A sum of squares for free fermions on an infinite chain of linked triangles

The c are fermion operators, and n = c†c. The number of particles is free. H is the sum of h over all shifts of the site numbers by multiples of 3. Enclose the ground-state energy per cell, e₀, for
  (a) h = −2n₁ + 2n₂ − 2n₃ − (c†₁c₂ − c†₁c₃ + c†₂c₃ + c†₃c₄ + h.c.)
  (b) h = n₁ + 2n₂ + (c†₁c₂ − 2c†₁c₃ − c†₂c₃ + c†₃c₄ + h.c.)

Bounds are rounded outwards (lower ones down, upper ones up). Percentages come from the rounded numbers as printed.

(a) The aim is to write the energy as a constant plus squares A†A, whose means cannot be negative. H is unchanged by complex conjugation and shifts. Average the ground state over the group that these generate, and write ≃ between operators that then have equal means. Then h ≃ −2n₁ + 2n₂ − 2n₃ − 2c†₁c₂ + 2c†₁c₃ − 2c†₂c₃ − 2c†₃c₄. Take
  A₁ = c₁ − 3c₂ + c₃
    A₁†A₁ = n₁ + 9n₂ + n₃ − (3c†₁c₂ − c†₁c₃ + 3c†₂c₃ + h.c.) ≃ n₁ + 9n₂ + n₃ − 6c†₁c₂ + 2c†₁c₃ − 6c†₂c₃
  A₂ = 2c₁ − 7c₂ + 2c₃ − c₄
    A₂†A₂ = 4n₁ + 49n₂ + 4n₃ + n₄ − (14c†₁c₂ − 4c†₁c₃ + 2c†₁c₄ + 14c†₂c₃ − 7c†₂c₄ + 2c†₃c₄ + h.c.) ≃ 5n₁ + 49n₂ + 4n₃ − 28c†₁c₂ + 8c†₁c₃ − 4c†₁c₄ − 28c†₂c₃ + 14c†₂c₄ − 4c†₃c₄
  A₃ = 9c†₁ + 2c†₂ − 3c†₃
    A₃†A₃ = 94 − 81n₁ − 4n₂ − 9n₃ − (18c†₁c₂ − 27c†₁c₃ − 6c†₂c₃ + h.c.) ≃ 94 − 81n₁ − 4n₂ − 9n₃ − 36c†₁c₂ + 54c†₁c₃ + 12c†₂c₃
  A₄ = c†₁ − 2c†₂ − 8c†₃ − 4c†₄
    A₄†A₄ = 85 − n₁ − 4n₂ − 64n₃ − 16n₄ + (2c†₁c₂ + 8c†₁c₃ + 4c†₁c₄ − 16c†₂c₃ − 8c†₂c₄ − 32c†₃c₄ + h.c.) ≃ 85 − 17n₁ − 4n₂ − 64n₃ + 4c†₁c₂ + 16c†₁c₃ + 8c†₁c₄ − 32c†₂c₃ − 16c†₂c₄ − 64c†₃c₄
Let W = 15A₁†A₁ + 8A₂†A₂ + 5A₃†A₃ + 7A₄†A₄, and compare it with the energy term by term:
operator | coefficient in W | in 240h
c†₁c₂ | 15·(−6) + 8·(−28) + 5·(−36) + 7·4 = −466 | −480
c†₁c₃ | 15·2 + 8·8 + 5·54 + 7·16 = 476 | 480
c†₂c₃ | 15·(−6) + 8·(−28) + 5·12 + 7·(−32) = −478 | −480
c†₃c₄ | 8·(−4) + 7·(−64) = −480 | −480
n₁ | 15 + 8·5 + 5·(−81) + 7·(−17) = −469 | −480
n₂ | 15·9 + 8·49 + 5·(−4) + 7·(−4) = 479 | 480
n₃ | 15 + 8·4 + 5·(−9) + 7·(−64) = −446 | −480
c†₁c₄ | 8·(−4) + 7·8 = 24 | 0
c†₂c₄ | 8·14 + 7·(−16) = 0 | 0
1 | 5·94 + 7·85 = 1065 | 0
So 240h ≃ W − 1065 − 11n₁ + n₂ − 34n₃ − 14c†₁c₂ + 4c†₁c₃ − 24c†₁c₄ − 2c†₂c₃. As ⟨W⟩ ≥ 0 and products of n's have means in [0, 1] and the other terms in [−½, ½], e₀ ≥ (−1065 − 11 − 34 − 7 − 2 − 12 − 1)/240 = −283/60 ≥ −4.7167.

For an upper bound, take the state (unnormalized; a ket lists its sites' occupations, and its own creation operators stand in the order of those sites), repeated every three sites:
  |110⟩ + 4|101⟩ + |011⟩ on sites 1, 2 and 3, with ⟨c†₁c₂⟩ = ⟨c†₂c₃⟩ = 2/9, ⟨c†₁c₃⟩ = −1/18, ⟨n₁⟩ = ⟨n₃⟩ = 17/18, ⟨n₂⟩ = 1/9
The blocks are created one after another. Between two of them, hopping has mean 0, and densities are independent. This gives −4·(2/9) + 2·(−1/18) = −1 from the hopping and −4·(17/18) + 2·(1/9) = −32/9 from the site terms. So ⟨h⟩ = −41/9 ≤ −4.5555.

Hence −4.7167 ≤ e₀ ≤ −4.5555, a gap of 16% of the energy that the trial state gains by hopping (1). A ring of 12 sites gives −4.589 (uncertified).

(b) Average as before. Then h ≃ n₁ + 2n₂ + 2c†₁c₂ − 4c†₁c₃ − 2c†₂c₃ + 2c†₃c₄. Take
  A₁ = c₁ + c₂ − c₃
    A₁†A₁ = n₁ + n₂ + n₃ + (c†₁c₂ − c†₁c₃ − c†₂c₃ + h.c.) ≃ n₁ + n₂ + n₃ + 2c†₁c₂ − 2c†₁c₃ − 2c†₂c₃
  A₂ = 2c₁ + c₂ − 2c₃ − c₄
    A₂†A₂ = 4n₁ + n₂ + 4n₃ + n₄ + (2c†₁c₂ − 4c†₁c₃ − 2c†₁c₄ − 2c†₂c₃ − c†₂c₄ + 2c†₃c₄ + h.c.) ≃ 5n₁ + n₂ + 4n₃ + 4c†₁c₂ − 8c†₁c₃ − 4c†₁c₄ − 4c†₂c₃ − 2c†₂c₄ + 4c†₃c₄
  A₃ = c₂ + c₄
    A₃†A₃ = n₂ + n₄ + (c†₂c₄ + h.c.) ≃ n₁ + n₂ + 2c†₂c₄
  A₄ = c†₁ + 2c†₃ − c†₄
    A₄†A₄ = 6 − n₁ − 4n₃ − n₄ − (2c†₁c₃ − c†₁c₄ − 2c†₃c₄ + h.c.) ≃ 6 − 2n₁ − 4n₃ − 4c†₁c₃ + 2c†₁c₄ + 4c†₃c₄
Let W = 4A₁†A₁ + A₂†A₂ + A₃†A₃ + 2A₄†A₄:
operator | in W | in 6h
c†₁c₂ | 4·2 + 4 = 12 | 12
c†₁c₃ | 4·(−2) − 8 + 2·(−4) = −24 | −24
c†₂c₃ | 4·(−2) − 4 = −12 | −12
c†₃c₄ | 4 + 2·4 = 12 | 12
n₁ | 4 + 5 + 1 + 2·(−2) = 6 | 6
n₂ | 4 + 1 + 1 = 6 | 12
n₃ | 4 + 4 + 2·(−4) = 0 | 0
c†₁c₄ | −4 + 2·2 = 0 | 0
c†₂c₄ | −2 + 2 = 0 | 0
1 | 2·6 = 12 | 0
So 6h ≃ W − 12 + 6n₂. Thus e₀ ≥ −2.

For an upper bound, take the product, repeated every six sites:
  |1100⟩ − 3|1010⟩ − 4|1001⟩ − 4|0110⟩ − 5|0101⟩ + |0011⟩ on sites 1, 3, 4 and 6, with ⟨c†₁c₃⟩ = ⟨c†₄c₆⟩ = 8/17, ⟨c†₃c₄⟩ = −2/17, ⟨n₁⟩ = ⟨n₄⟩ = 13/34
  |0⟩ on site 2
  |0⟩ on site 5
For two cells, this gives −8·(8/17) + 2·(−2/17) = −4 from the hopping and 2·(13/34) = 13/17 from the site terms. So per cell ⟨h⟩ = −55/34 ≤ −1.6176.

Hence −2 ≤ e₀ ≤ −1.6176, a gap of 19% of the energy that the trial state gains by hopping (2 per cell). A ring of 12 sites gives −1.719.